¹²⁰Nd in the d5/2–g7/2 shell model with a surface delta force

¹²⁰Nd is modelled as ten protons and ten neutrons outside an inert ¹⁰⁰Sn core, in the finite basis of the orbits 1d5/2 and 0g7/2 at ε = 0 and 0.2 MeV. They interact only through the surface delta force −4πA δ(Ω₁₂), with all radial integrals set to 1 and A = 0.3 MeV for pairs of isospin 0 and 0.25 MeV for isospin 1. Bound the ground-state energy E, the lowest of 76,475 levels.

Bounds are rounded outwards (lower ones down, upper ones up). Gaps come from the printed numbers, and each set of other percentages is rounded to sum to 100%, counting any unlisted rest.

Diagonal elements of the interaction V, in MeV:
d5/2–d5/2, J = 0…5: −0.75, −0.49, −0.17, −0.27, −0.07, −0.43
d5/2–g7/2, J = 1…6: −1.54, −0.56, −0.37, −0.38, −0.16, −0.49 (T = 0) and 0, −0.06, 0, −0.13, 0, −0.35 (T = 1)
g7/2–g7/2, J = 0…7: −1.00, −0.63, −0.24, −0.30, −0.12, −0.28, −0.06, −0.49
Between J = 0 pairs in d5/2, g7/2, V ≈ [−0.75, −0.87; −0.87, −1.00].

Average over all determinants of protons (d5/2)⁶ (g7/2)⁴, neutrons (d5/2)⁶ (g7/2)⁴. Pair counts times means of the unrounded V, isospin 0 then 1, are 21·(−0.3857) + 45·(−0.1500) for d5/2–d5/2, 24·(−0.4500) + 72·(−0.1250) for d5/2–g7/2 and 9·(−0.4000) + 19·(−0.1429) for g7/2–g7/2. With Σε = 1.6, this centroid gives E ≤ −39.36.

H is the sum over 190 pairs of V + (ε₁ + ε₂)/19, whose lowest eigenvalues, with their (J, T), are at least −2.088 (1, 0), −1.739 (0, 1), −0.553 (1, 0), −0.550 (2, 0), −0.546 (3, 0), −0.489 (5, 0), −0.479 (6, 0) and −0.469 (7, 0). So E ≥ 190·(−2.088) ≥ −396.72. By Yang's bound one pair state holds at most 20·10/(2·28) = 25/7 pairs, so filling the multiplets gives E ≥ (75/7)·(−2.088) + (75/7)·(−1.739) + (75/7)·(−0.553) + (125/7)·(−0.550) + 25·(−0.546) + (275/7)·(−0.489) + (325/7)·(−0.479) + (205/7)·(−0.469) ≥ −125.59.

Minimizing ⟨H⟩ over two-body density matrices that obey necessary conditions gives a lower bound. Coupled to good angular momentum, the matrix has 43 entries. D, Q and G require ⟨O†O⟩ ≥ 0 for O = aa, a†a† and a†a, and T1 and T2 require ⟨O†O + OO†⟩ ≥ 0 for a†a†a† and a†a†a, in blocks labelled by the rank and isospin of O. Where a row's optimum clearly violates a block not yet imposed, one is named.
conditions | blocks, largest size | E ≥ | gap | violated eigenvalue | time
D | 14, 3 | −396.718 | 4561% | G(0, 1): −13 | 10 ms
DQ | 28, 3 | −91.168 | 576% | G(0, 1): −1.7 | 20 ms
DG | 30, 4 | −48.440 | 18% | Q(4, 1): −0.17 | 30 ms
DQG | 44, 4 | −47.839 | 11% | T2(1/2, 1/2): −0.13 | 70 ms
+T1 | 63, 17 | −47.839 | 11% | T2(1/2, 1/2): −0.13 | 0.2 s
+T2 | 84, 49 | −47.075 | 0.63% | – | 0.6 s
From above, Hartree–Fock (0.1 s) gives −43.153 and diagonalization (76,475 states, 9 s) gives −47.027. So −47.075 ≤ E ≤ −47.027 MeV, with the lower bound from the +T2 row, whose own certificate isn't printed. Gaps to that upper bound are shares of 7.667 MeV, the trial state's gain below the centroid.

In the trial state, the DQG certificate's squares make up its gap of 0.812 MeV (Q 51%, G 49%). Of its 16 G blocks, these matter most. Listed, from unrounded values, are the lowest eigenvalue at the DQ optimum, the MeV lost if the block is dropped, its squares' value in the trial state, and the main transitions in its leading square.
block | eigenvalue | loss | value | transitions
(1, 0) | −1.71 | 6.0 | <0.001 | 38% g7/2→d5/2, 28% d5/2→g7/2, 24% g7/2→g7/2
(0, 1) | −1.71 | 5.2 | <0.001 | 57% g7/2→g7/2, 43% d5/2→d5/2
(5, 0) | −1.71 | 3.8 | 0.02 | 36% g7/2→d5/2, 26% g7/2→g7/2, 26% d5/2→g7/2
(3, 0) | −1.71 | 2.0 | 0.01 | 45% g7/2→g7/2, 31% d5/2→d5/2, 15% g7/2→d5/2
(1, 1) | −0.38 | 1.6 | 0.05 | 35% g7/2→d5/2, 30% d5/2→g7/2, 25% g7/2→g7/2
(2, 1) | −1.71 | 0.21 | 0.19 | 50% g7/2→g7/2, 37% d5/2→d5/2, 10% g7/2→d5/2
(6, 1) | −1.71 | 0.065 | 0.10 | 51% g7/2→d5/2, 35% d5/2→g7/2, 14% g7/2→g7/2
(4, 1) | −1.71 | 0.031 | 0.02 | 34% g7/2→g7/2, 25% g7/2→d5/2, 25% d5/2→d5/2

The orbits' occupations (uncertified), and the number of pairs in the fullest J = 0 isotriplet, with I the total spin:
optimum | d5/2 | g7/2 | pairs | ⟨I²⟩
DQ | 8.61 | 11.39 | 1.30 | −557.5
DQG | 8.80 | 11.20 | 2.15 | 0.0
+T1 | 8.80 | 11.20 | 2.15 | 0.0
+T2 | 9.12 | 10.88 | 3.10 | 0.2
Hartree–Fock | 8.81 | 11.19 | 2.15 | 36.4
diagonalization | 8.83 | 11.17 | 3.15 | 0

With ⟨H⟩ ≤ −47.02 added, the last rung proves that the lowest state has, on average, 8.58 to 9.51 nucleons in d5/2 and 10.49 to 11.42 in g7/2. So d5/2 holds at least 2.49 fewer than the 12 of simple filling.